IMS localization for a quartic double well

A particle on the line has H = −d²/dx² + V with V = x⁴/4 + x³/2 − 9x²/8 (ħ²/2m = 1). E₀ is its lowest energy. Bound E₀ from below by treating each well separately.

Bounds are rounded outwards (lower ones down, upper ones up), and the cost α′² is rounded up. Gaps and percentages come from the rounded numbers as printed.

Let J₊ = sin α and J₋ = cos α, where α rises linearly from 0 to π/2 across |x| < L. Then H = ΣJ(H − α′²)J. On each piece, −d²/dx² ≥ W′ − W² can use its own W; put U = V + W′ − W². With L = 1, the cost inside is α′² = π²/16 < 5/8.

Left piece. W = −x²/2 − 17x/30 + 19/15 gives U = −x³/15 − 323x²/1800 + 98x/225 − 977/450. For x = −1 − t with t ≥ 0, U = t³/15 + 37t²/1800 − 107t/180 − 979/360, and
  U + 67/20 = t³/15 + 37t²/1800 − 107t/180 + 227/360 = (t − 5/3)²(t/15 + 3293/16200) + (16/405)(t − 31/24)² ≥ 0
For |x| ≤ 1,
  U + 68/25 = −x³/15 − 323x²/1800 + 98x/225 + 247/450 = (x + 1)[(1 − x)(x/15 + 323/1800) + 83/225] + 1/1800 ≥ 0
The piece's bound is min(−67/20, −68/25 − 5/8) = −67/20.

Right piece. W = −x²/4 + x/2 + 1/4 gives U = 3x⁴/16 + 3x³/4 − 5x²/4 − 3x/4 + 7/16. For x = 1 + t with t ≥ 0, U = 3t⁴/16 + 3t³/2 + 17t²/8 − t/4 − 5/8, and
  U + 3/4 = 3t⁴/16 + 3t³/2 + 17t²/8 − t/4 + 1/8 = (1/8)(t − 1)² + 3t⁴/16 + 3t³/2 + 2t² ≥ 0
For |x| ≤ 1,
  U + 5/8 = 3x⁴/16 + 3x³/4 − 5x²/4 − 3x/4 + 17/16 = (x + 1)(1 − x)[(1 − x)(3x/16 + 15/16) + 1/8] ≥ 0
The piece's bound is min(−3/4, −5/8 − 5/8) = −5/4. Hence E₀ ≥ −67/20 = −3.35.

Upper bound. The mean energy of any trial state is at least E₀. Take ψ = φ = e^(−(x + 9/4)²), so that ψ′/φ = −2x − 9/2. Averaging over the normalized φ², x is Gaussian with mean −9/4 and variance 1/4, so ⟨x⟩ = −9/4, ⟨x²⟩ = 85/16, ⟨x³⟩ = −837/64 and ⟨x⁴⟩ = 8553/256. Then
  kinetic = ⟨4x² + 18x + 81/4⟩ = 85/4 − 81/2 + 81/4 = 1
  potential = ⟨x⁴/4 + x³/2 − 9x²/8⟩ = 8553/1024 − 837/128 − 765/128 = −4263/1024
and E₀ ≤ 1 − 4263/1024 = −3239/1024 < −3.163.

So −3.350 ≤ E₀ ≤ −3.163, a gap of 9.9% of the zero-point energy (1.89). Numerically (uncertified) E₀ ≈ −3.2058. On the same scale the lower bound misses it by 7.6%, and the upper by 2.3%. One quadratic W for the whole line would reach about −3.208 (uncertified), so localizing gains nothing here.